Testing ten moments of two boson modes

The a are boson annihilation operators. Does any state have these means?
  (a) ⟨a₁²⟩ = 0, ⟨a₂²⟩ = 0, ⟨a₂†a₁⟩ = 0.24, ⟨a₂†a₂⟩ = 1.3, ⟨a₂†a₁³⟩ = 0.2, ⟨a₁†²a₁²⟩ = 0.32, ⟨a₂†²a₁²⟩ = 0.64, ⟨a₂†²a₂²⟩ = 1.28, ⟨a₂†a₁a₂²⟩ = 0, ⟨a₁†a₂†a₁a₂⟩ = 0.02
  (b) ⟨a₁²⟩ = −0.3, ⟨a₂²⟩ = −0.2, ⟨a₂†a₁⟩ = 0.1, ⟨a₂†a₂⟩ = 0.9, ⟨a₂†a₁³⟩ = 0.1, ⟨a₁†²a₁²⟩ = 0.4, ⟨a₂†²a₁²⟩ = −0.3, ⟨a₂†²a₂²⟩ = 0.3, ⟨a₂†a₁a₂²⟩ = 0, ⟨a₁†a₂†a₁a₂⟩ = 0.3
  (c) ⟨a₁²⟩ = 0.4, ⟨a₂²⟩ = −0.4, ⟨a₂†a₁⟩ = −0.5, ⟨a₂†a₂⟩ = 2.15, ⟨a₂†a₁³⟩ = 0.3, ⟨a₁†²a₁²⟩ = 0.3, ⟨a₂†²a₁²⟩ = 0.3, ⟨a₂†²a₂²⟩ = 1.8, ⟨a₂†a₁a₂²⟩ = 0.8, ⟨a₁†a₂†a₁a₂⟩ = 0.25
  (d) ⟨a₁²⟩ = −0.2, ⟨a₂²⟩ = 0.1, ⟨a₂†a₁⟩ = 0.3, ⟨a₂†a₂⟩ = 0.6, ⟨a₂†a₁³⟩ = 0.1, ⟨a₁†²a₁²⟩ = 0.9, ⟨a₂†²a₁²⟩ = −0.3, ⟨a₂†²a₂²⟩ = 0.2, ⟨a₂†a₁a₂²⟩ = 0.4, ⟨a₁†a₂†a₁a₂⟩ = 0.4

(a) For A = x₁ + x₂·a₁†a₂ + x₃·a₁² + x₄·a₂² with real x, every state has ⟨A†A⟩ = xᵀMx ≥ 0. Here Mᵢⱼ is the real part of ⟨Oᵢ†Oⱼ⟩, for the operators O in A. The given means are real, so the adjoint of each operator has the same mean:
  M₁₁ = 1; M₁₂ = ⟨a₂†a₁⟩; M₁₃ = ⟨a₁²⟩; M₁₄ = ⟨a₂²⟩
  M₂₂ = ⟨a₂†a₂⟩ + ⟨a₁†a₂†a₁a₂⟩; M₂₃ = ⟨a₂†a₁³⟩; M₂₄ = ⟨a₂†a₁a₂²⟩
  M₃₃ = ⟨a₁†²a₁²⟩; M₃₄ = ⟨a₂†²a₁²⟩
  M₄₄ = ⟨a₂†²a₂²⟩
With the given numbers, M = [[1, 0.24, 0, 0], [0.24, 1.32, 0.2, 0], [0, 0.2, 0.32, 0.64], [0, 0, 0.64, 1.28]]. No principal 2 × 2 minor is negative. Completing squares,
  25xᵀMx = 8(x₃ + 2x₄)² + (1/25)(25x₁ + 6x₂)² + (1/19725)(789x₂ + 125x₃)² − (625/789)x₃².

The squared forms are independent, so a negative coefficient makes xᵀMx negative for some x, and no state has these means. For example, A = −4a₁² + a₁†a₂ + 2a₂² demands ⟨a₂†a₂⟩ + 4⟨a₂†a₁a₂²⟩ − 16⟨a₂†²a₁²⟩ − 8⟨a₂†a₁³⟩ + ⟨a₁†a₂†a₁a₂⟩ + 16⟨a₁†²a₁²⟩ + 4⟨a₂†²a₂²⟩ ≥ 0, but 1.3 − 16·0.64 − 8·0.2 + 0.02 + 16·0.32 + 4·1.28 = −0.28.

(b) With the given numbers, M = [[1, 0.1, −0.3, −0.2], [0.1, 1.2, 0.1, 0], [−0.3, 0.1, 0.4, −0.3], [−0.2, 0, −0.3, 0.3]]. Completing squares,
  10xᵀMx = (1/3)(−2x₁ − 3x₃ + 3x₄)² + (−5x₁ + x₂ + x₃)² + (1/11)(6x₁ + 11x₂)² − (647/33)x₁².

No state has these means: A = 1 + 2a₁² + 2a₂² demands 1 + 4⟨a₁²⟩ + 4⟨a₂²⟩ + 8⟨a₂†²a₁²⟩ + 4⟨a₁†²a₁²⟩ + 4⟨a₂†²a₂²⟩ ≥ 0, but 1 + 4·(−0.3) + 4·(−0.2) + 8·(−0.3) + 4·0.4 + 4·0.3 = −0.6.

(c) With the given numbers, M = [[1, −0.5, 0.4, −0.4], [−0.5, 2.4, 0.3, 0.8], [0.4, 0.3, 0.3, 0.3], [−0.4, 0.8, 0.3, 1.8]]. Completing squares,
  10xᵀMx = (1/3)(4x₁ + 3x₂ + 3x₃ + 3x₄)² + (1/42)(14x₁ − 27x₂ − 24x₄)² + (1/63)(−73x₂ + 9x₄)² − (1457/18)x₂².

No state has these means: A = 2 − 4a₁² + a₁†a₂ + a₂² demands 4 + 4⟨a₂†a₁⟩ − 16⟨a₁²⟩ + 4⟨a₂²⟩ + ⟨a₂†a₂⟩ + 2⟨a₂†a₁a₂²⟩ − 8⟨a₂†²a₁²⟩ − 8⟨a₂†a₁³⟩ + ⟨a₁†a₂†a₁a₂⟩ + 16⟨a₁†²a₁²⟩ + ⟨a₂†²a₂²⟩ ≥ 0, but 4 + 4·(−0.5) − 16·0.4 + 4·(−0.4) + 2.15 + 2·0.8 − 8·0.3 − 8·0.3 + 0.25 + 16·0.3 + 1.8 = −0.2.

(d) With the given numbers, M = [[1, 0.3, −0.2, 0.1], [0.3, 1, 0.1, 0.4], [−0.2, 0.1, 0.9, −0.3], [0.1, 0.4, −0.3, 0.2]]. Completing squares,
  10xᵀMx = (1/2)(x₁ + 4x₂ − 3x₃ + 2x₄)² + (1/2)(x₁ + 2x₂ + 7x₃)² + (1/9)(9x₁ − 4x₃)² − (196/9)x₃².

No state has these means: A = −a₁² + a₁†a₂ − 2a₂² demands ⟨a₂†a₂⟩ − 4⟨a₂†a₁a₂²⟩ + 4⟨a₂†²a₁²⟩ − 2⟨a₂†a₁³⟩ + ⟨a₁†a₂†a₁a₂⟩ + ⟨a₁†²a₁²⟩ + 4⟨a₂†²a₂²⟩ ≥ 0, but 0.6 − 4·0.4 + 4·(−0.3) − 2·0.1 + 0.4 + 0.9 + 4·0.2 = −0.3.